A two-dimensional donor in a half disc: Temple and Lehmann bounds

In effective atomic units, H = −½∇² − 1/r acts in the 2D continuum region r < 1.5, 0 < φ < π, with ψ = 0 at r = 1.5 and ψ = 0 on the flat part of the boundary. Enclose E, the lowest level with the angular factor sin φ. Levels are counted within that sector.

Bounds, including intermediate ones, are rounded outwards (lower ones down, upper ones up). Gaps and percentages come from the printed numbers.

If E < ρ ≤ E₂, the second level, then (H − E)(H − ρ) ≥ 0. That gives Temple's E ≥ ⟨H⟩ − variance/(ρ − ⟨H⟩) whenever ⟨H⟩ < ρ. Removing the wall at r = 1.5 lowers every level, to the Coulomb level n = 1 + 3/2 = 5/2, so E₂ ≥ −1²/(2·2.5²) = −0.08000. A share 0.14 of the kinetic energy holds −1/r above its level n = 3/2, −(2/9)/0.14. The other 0.86 sees the empty cavity, whose second level exceeds 10.93, so E₂ ≥ 0.86·10.93 − (2/9)/0.14 ≥ 7.812. The tangent 1/r ≤ (7/32)/r² + 8/7 turns the empty cavity's Bessel order 1 into 3/4. That function's second positive zero exceeds 6.652, so E₂ ≥ 6.652²/4.5 − 8/7 ≥ 8.690. Rounding down, take ρ = 8.6.

The angular factor is an eigenfunction of the angular Laplacian with eigenvalue −1. Put r = 1.5x and write the radial function as r f(x). On 0 < x < 1,
  Hf = [−2x f″ − 6f′ − 6f]/(9x).
The measure is x³ dx, and f needs f(1) = 0. The first three basis functions are
  f₁ = 1 − x,  Hf₁ = 2/3
  f₂ = x − x²,  Hf₂ = −(2/3)/x + 10/9 + (2/3)x
  f₃ = x² − x³,  Hf₃ = −16/9 + (8/3)x + (2/3)x²
i, j | ⟨fᵢ, fⱼ⟩ | ⟨fᵢ, Hfⱼ⟩ | ⟨Hfᵢ, Hfⱼ⟩
1, 1 | 1/60 | 1/30 | 1/9
1, 2 | 1/105 | 1/45 | 17/135
2, 2 | 1/168 | 37/1890 | 5/27
1, 3 | 1/168 | 1/63 | 2/15
2, 3 | 1/252 | 61/3780 | 586/2835
3, 3 | 1/360 | 11/756 | 1403/5670

Alone, f₁ has ⟨H⟩ = 2 ≈ 2.0000 and variance 2.667. Subtracting 2.667/6.6 ≈ 0.4041 gives E ≥ 1.595.
The 2×2 secular equation 27ε² − 322ε + 504 = 0 has roots 1.8532 and 10.073 (rounded up), so E ≤ 1.8532. Lehmann's vector, which maximizes the Temple bound, is near
  f = 5f₁ − 3f₂ = 5 − 8x + 3x²,
  Hf = 2/x − 2x,
with ⟨H⟩ = 288/155 ≈ 1.85806 and variance 0.1605. Subtracting 0.1605/6.742 ≈ 0.02381 gives E ≥ 1.8342.
The 3×3 secular equation 9ε³ − 324ε² + 2672ε − 3888 = 0 has roots 1.8479, 9.4727 and 24.680 (rounded up), so E ≤ 1.8479. Lehmann's vector is near
  f = 9f₁ − 4f₃ = 9 − 9x − 4x² + 4x³,
  Hf = 118/9 − (32/3)x − (8/3)x²,
with ⟨H⟩ = 6766/3651 ≈ 1.85319 and variance 0.04345. Subtracting 0.04345/6.747 ≈ 0.00644 gives E ≥ 1.84675.

More polynomials close the gap, which is given relative to Δ = E₂ − E ≈ 7.31:
functions | Ritz upper | Temple with Ritz's vector | Lehmann lower | gap/Δ | seconds
1 | 2.01 | 1.59 | 1.59 | 0.057 | 0.002
2 | 1.854 | 1.829 | 1.834 | 0.0027 | 0.003
3 | 1.8479 | 1.8439 | 1.8467 | 1.6e-4 | 0.003
4 | 1.847552 | 1.847527 | 1.847538 | 1.9e-6 | 0.003
6 | 1.8475501693 | 1.8475501659 | 1.8475501673 | 2.7e-10 | 0.005

The lower bound that each floor gives, with three functions (the last is min Hψ/ψ for a polynomial with one node):
floor | ρ | Lehmann
free atom | −0.08 | no bound
shared kinetic energy | 7.812 | 1.84619
inverse-square tangent | 8.69 | 1.84685
local energy | 9.15 | 1.84725
At ρ = 8.6, raising the lower bound from 1.8467 to 1.8475501673 closes 71% of the 3-function gap.

Local-energy bounds on the same level as the outer wall moves:
outer wall's r | lower | upper
1.05 | 4.6579 | 4.6580
1.35 | 2.4612 | 2.4613
1.5 | 1.8475 | 1.8476
1.95 | 0.8299 | 0.8300